A sum of squares for two coupled anharmonic coordinates

(a) A particle in two dimensions has H = −∇² + V with V = 4x⁴ + x²y² + 2y² (ħ²/2m = 1). E₀ is its lowest energy. Enclose E₀ between a sum of squares and a Gaussian.
(b) As in (a), with V = 4x⁴ + 9x²y² + 2y².

Bounds are rounded outwards (lower ones down, upper ones up). Gaps and percentages come from the rounded numbers as printed.

(a) For any real vector field W, H = ΣAᵢ†Aᵢ + U with Aᵢ = ∂ᵢ + Wᵢ and U = V + div W − |W|². So E₀ ≥ min U.

W = (7x/5, 7y/5) has div W = 14/5 and |W|² = 49x²/25 + 49y²/25, so
  U = 4x⁴ + x²y² − 49x²/25 + y²/25 + 14/5
    = 4(x² − 27/100)² + x²y² + x²/5 + y²/25 + 6271/2500
and E₀ ≥ 6271/2500 > 2.50.

W = (8x/5, 7y/5) has div W = 3 and |W|² = 64x²/25 + 49y²/25, so
  U = 4x⁴ + x²y² − 64x²/25 + y²/25 + 3
    = 4(x² − 8/25)² + x²y² + y²/25 + 1619/625
and E₀ ≥ 1619/625 > 2.59.

Upper bound. Let ψ² be Gaussian with variances (α, β) and mean 0, so that its kinetic energy is 1/(4α) + 1/(4β). Here ⟨V⟩ = 12α² + αβ + 2β. With α = 1/5 and β = 2/5, E₀ ≤ (5/4 + 5/8) + (12/25 + 2/25 + 4/5) = 647/200 < 3.24.

So 2.59 ≤ E₀ ≤ 3.24, a gap of 20% of the zero-point energy. Numerically (uncertified) E₀ ≈ 3.174. On the same scale the lower bounds 2.50 and 2.59 miss it by 21% and 18%, and the upper by 2.1%.

(b) W = (7x/5, 7y/5) has div W = 14/5 and |W|² = 49x²/25 + 49y²/25, so
  U = 4x⁴ + 9x²y² − 49x²/25 + y²/25 + 14/5
    = 4(x² − 27/100)² + 9x²y² + x²/5 + y²/25 + 6271/2500
and E₀ ≥ 6271/2500 > 2.50.

Upper bound. Here ⟨V⟩ = 12α² + 9αβ + 2β. With α = 1/5 and β = 3/10, E₀ ≤ (5/4 + 5/6) + (12/25 + 27/50 + 3/5) = 1111/300 < 3.71.

So 2.50 ≤ E₀ ≤ 3.71, a gap of 33% of the zero-point energy. Numerically (uncertified) E₀ ≈ 3.625. On the same scale the lower bound misses it by 31%, and the upper by 2.3%.